Power iteration with two-sided bounds for the spin-1/2 XXZ model on two tetrahedra that share an edge

The bonds ⟨ij⟩ are 1–2, 1–3, 1–4, 2–3, 2–4, 3–4, 3–5, 3–6, 4–5, 4–6, 5–6. H = Σ J [Δ SᵢᶻSⱼᶻ − SᵢˣSⱼˣ − SᵢʸSⱼʸ], in the sector whose total Sᶻ is N below its maximum. Enclose the lowest eigenvalue E₀ for
  (a) N = 2; J = 8 on 1–2, 3–4, 5–6 and 4 elsewhere; Δ = 1
  (b) N = 2; J = 4; Δ = −1/2
  (c) N = 2; J = 4; Δ = 1
  (d) N = 2; J = 8 on 3–4 and 4 elsewhere; Δ = 1/2

Bounds are rounded outwards (lower ones down, upper ones up). Percentages come from the rounded numbers as printed.

(a) No off-diagonal element is positive, so by Perron–Frobenius some ground state is nonnegative and has every symmetry. Up to the site permutations (1 5 2 6), (1 2) and (3 4), the amplitudes (with their weights) are ψ₁ on ↓↓↑↑↑↑ (2), ψ₂ on ↓↑↓↑↑↑ (8), ψ₃ on ↓↑↑↑↓↑ (4), ψ₄ on ↑↑↓↓↑↑ (1). The weight w counts the configurations that share an amplitude. H is symmetric for the squared norm Σ wψ², and ⟨H⟩ = Σ wψ(Hψ)/Σ wψ². On the amplitudes, H acts as
  (Hψ)₁ = 6ψ₁ − 8ψ₂
  (Hψ)₂ = −2ψ₁ − 10ψ₂ − 4ψ₃ − 2ψ₄
  (Hψ)₃ = −8ψ₂ − 10ψ₃
  (Hψ)₄ = −16ψ₂ − 2ψ₄

For any positive ψ, E₀ lies between the least and the greatest ratio Hψ/ψ (Collatz–Wielandt), taken entry by entry. A well-chosen constant minus H amplifies the ground state. Apply 4 − H repeatedly, removing common factors. Each row gives valid bounds, rounded outwards, with the first entry that sets each, and the best are kept:
ψ | Hψ | least ratio | greatest ratio
(1, 1, 1, 1) | (−2, −18, −18, −18) | −18.0000 (ψ₂) | −2.0000 (ψ₁)
(3, 11, 11, 11) | (−70, −182, −198, −198) | −23.3334 (ψ₁) | −16.5454 (ψ₂)
(41, 113, 121, 121) | (−658, −1938, −2114, −2050) | −17.4711 (ψ₃) | −16.0487 (ψ₁)
The last ψ has ⟨H⟩ = (−53956 − 1751952 − 1023176 − 248050)/(3362 + 102152 + 58564 + 14641) ≤ −17.2177.

Hence −17.4711 ≤ E₀ ≤ −17.2177, a gap of 1.7% of the trial energy's depth below the best unsymmetrized configuration (at −2). Numerically (uncertified) E₀ ≈ −17.2221, so the lower bound has 98% of the slack.

(b) Now
  (Hψ)₁ = −(3/2)ψ₁ − 8ψ₂
  (Hψ)₂ = −2ψ₁ − (7/2)ψ₂ − 4ψ₃ − 2ψ₄
  (Hψ)₃ = −8ψ₂ − (7/2)ψ₃
  (Hψ)₄ = −16ψ₂ + (5/2)ψ₄

Apply 2 − H repeatedly:
ψ | Hψ | least ratio | greatest ratio
(1, 1, 1, 1) | (−19/2, −23/2, −23/2, −27/2) | −13.5000 (ψ₄) | −9.5000 (ψ₁)
(23, 27, 27, 31) | (−501/2, −621/2, −621/2, −709/2) | −11.5000 (ψ₂) | −10.8913 (ψ₁)
(593, 729, 729, 833) | (−13443/2, −16639/2, −16767/2, −19163/2) | −11.5025 (ψ₄) | −11.3347 (ψ₁)
The last ψ has ⟨H⟩ = −177837397/2/7774479 ≤ −11.4372.

Hence −11.5 ≤ E₀ ≤ −11.4372, a gap of 0.63% of the trial energy's depth below the best unsymmetrized configuration (at −3/2). Numerically E₀ ≈ −11.4375, so the lower bound has over 99% of the slack.

(c) Now
  (Hψ)₁ = 3ψ₁ − 8ψ₂
  (Hψ)₂ = −2ψ₁ − 5ψ₂ − 4ψ₃ − 2ψ₄
  (Hψ)₃ = −8ψ₂ − 5ψ₃
  (Hψ)₄ = −16ψ₂ − 5ψ₄

Apply 2 − H repeatedly:
ψ | Hψ | least ratio | greatest ratio
(1, 1, 1, 1) | (−5, −13, −13, −21) | −21.0000 (ψ₄) | −5.0000 (ψ₁)
(7, 15, 15, 23) | (−99, −195, −195, −355) | −15.4348 (ψ₄) | −13.0000 (ψ₂)
(113, 225, 225, 401) | (−1461, −3053, −2925, −5605) | −13.9776 (ψ₄) | −12.9292 (ψ₁)
The last ψ has ⟨H⟩ = −10705691/793839 ≤ −13.4859.

Hence −13.9776 ≤ E₀ ≤ −13.4859, a gap of 5.8% of the trial energy's depth below the best unsymmetrized configuration (at −5). Numerically E₀ ≈ −13.4995, so the lower bound has 97% of the slack.

(d) Now
  (Hψ)₁ = 2ψ₁ − 8ψ₂
  (Hψ)₂ = −2ψ₁ − 7ψ₂ − 4ψ₃ − 2ψ₄
  (Hψ)₃ = −8ψ₂ − 4ψ₃
  (Hψ)₄ = −16ψ₂ − 2ψ₄

Apply 2 − H repeatedly:
ψ | Hψ | least ratio | greatest ratio
(1, 1, 1, 1) | (−6, −15, −12, −18) | −18.0000 (ψ₄) | −6.0000 (ψ₁)
(8, 17, 14, 20) | (−120, −231, −192, −312) | −15.6000 (ψ₄) | −13.5882 (ψ₂)
(136, 265, 220, 352) | (−1848, −3711, −3000, −4944) | −14.0455 (ψ₄) | −13.5882 (ψ₁)
The last ψ has ⟨H⟩ = −12750264/916296 ≤ −13.9150.

Hence −14.0455 ≤ E₀ ≤ −13.9150, a gap of 1.1% of the trial energy's depth below the best unsymmetrized configuration (at −2). Numerically E₀ ≈ −13.9171, so the lower bound has 98% of the slack.